The third electron miniband of a GaAs/AlGaAs superlattice with five layers in 17 nm

At zero in-plane momentum, an electron's envelope u(z) has H = −(d/dz) p (d/dz) + V, with p = (38.1/m) meV nm² for a relative mass m. These model layers repeat without end:

layer | material | d (nm) | V (meV) | m
1 | Al0.4Ga0.6As | 2.5 | 330 | 0.1
2 | GaAs | 6 | 0 | 0.067
3 | Al0.1Ga0.9As | 1.5 | 85 | 0.075
4 | Al0.4Ga0.6As | 2 | 330 | 0.1
5 | GaAs | 5 | 0 | 0.067

Enclose miniband 3 for all Bloch vectors, in meV.

All bounds are rounded outwards (lower ones down, upper ones up). Widths, gaps and percentages come from the printed bounds.

A free (Neumann) cut lets u jump, so it can only lower the levels. A hard (Dirichlet) one forces u = 0, and can only raise them. Neither leaves any dependence on the Bloch vector. Cutting all five interfaces leaves boxes with levels V + p(jπ/d)², from j = 0 if free and j = 1 if hard. Here p ≈ 381.0, 568.7, 508.0, 381.0, 568.7 and pπ²/d² ≈ 601.7, 155.9, 2228, 940.1, 224.5. Rounded outwards, the free levels start 0, 0, 85, 155 and the hard ones 156, 225, 624, 898.

Cutting through the middles of layers 1 and 4 leaves two wells.

between layers | lowest free levels ≥ | lowest hard levels ≤
1 and 4 | 49.9, 188.0, 380.8 | 62.5, 247.6, 542.5
4 and 1 | 67.8, 271.3 | 101.3, 415.4

Sorted, these put miniband 3 in [188.0, 247.6] and miniband 4 above 271.3, which proves a gap between them.

Each level is certified by a count. A layer's solution with end values u and w gives ⟨H − E⟩ = a(u² + w²) − 2buw, where q = √(|E − V|/p), a = pq cot qd and b = pq/sin qd (hyperbolic if E < V). Adding these forms gives an exact Schur complement, a cyclic matrix in which neighbouring interfaces couple by −b (the last by +b if u is antiperiodic). So the levels below E number Σ ⌊qd/π⌋, over layers with E > V, plus that matrix's negative pivots (Wittrick–Williams).

By Floquet theory the bottom of miniband 3 is the third periodic level. At E = 205.4, with p and q unrounded in the later columns:

layer | E − V | q | qd | a | b
1 | −124.6 | 0.5719 | 1.430 | 244.3722 | 110.6578
2 | 205.4 | 0.6010 | 3.606 | 682.2208 | −763.0382
3 | 120.4 | 0.4868 | 0.730 | 276.2117 | 370.7507
4 | −124.6 | 0.5719 | 1.144 | 267.1207 | 154.5344
5 | 205.4 | 0.6010 | 3.005 | −2486.5656 | 2509.9423

From the interface before layer 1, the diagonal is −2242.1934, 926.5930, 958.4325, 543.3324, −2219.4449 and the corner entry −2509.9423. These rounded entries have pivots −2242, 932, 334, 131, 0.053, of the same signs as the exact ones, so the count is 1 + 1 = 2 and the bottom is above 205.4.

The top of miniband 3 is the third antiperiodic level. At E = 220.1:

layer | E − V | q | qd | a | b
1 | −109.9 | 0.5371 | 1.343 | 234.58 | 114.69
2 | 220.1 | 0.6221 | 3.733 | 526.99 | −634.73
3 | 135.1 | 0.5157 | 0.774 | 268.26 | 374.96
4 | −109.9 | 0.5371 | 1.074 | 258.69 | 158.26
5 | 220.1 | 0.6221 | 3.111 | −11439.85 | 11445.32

From the interface before layer 1, the diagonal is −11205.27, 761.57, 795.25, 526.95, −11181.16 and the corner entry 11445.32. These rounded entries have pivots −11205, 763, 267, 0.47, −510, of the same signs as the exact ones, so the count is 1 + 2 = 3 and the top is below 220.1.

Bisecting on the same count gives the levels for each choice of cut:

cut at | bottom ≥ | top ≤ | excess over the last row's width | time
every interface | 85 | 624 | 3577% | –
every barrier | 188.0 | 247.6 | 307% | 0.4 s
middle of layer 1 only | 199.6 | 228.5 | 97% | 86 ms on average
middle of layer 2 only | 87 | 252 | 1026% | –
middle of layer 3 only | 193.2 | 292.5 | 577% | –
middle of layer 4 only | 198.4 | 229.0 | 109% | –
middle of layer 5 only | 86 | 308 | 1414% | –
no cut | 205.40 | 220.06 | – | 64 ms

The free cut in layer 4 loses about 7.0 at the bottom. Adding γu² just after it and subtracting γu² just before it changes nothing in the uncut crystal, but makes the bound 203.46 at γ = −72, 205.39 at γ = −140 and 175.39 at γ = −290 meV nm. These γ are chosen from the uncut crystal's edge state, as about half, once and twice its p(du/dz)/u ≈ −144 there.

With no cut, the bottom is also at most 205.41 and the top at least 220.05, so the width lies in [14.64, 14.66]. Miniband 2 ends in [86.64, 86.65], so the gap below lies in [118.75, 118.77]. Miniband 4 starts in [307.67, 307.68], so the gap above lies in [87.61, 87.63].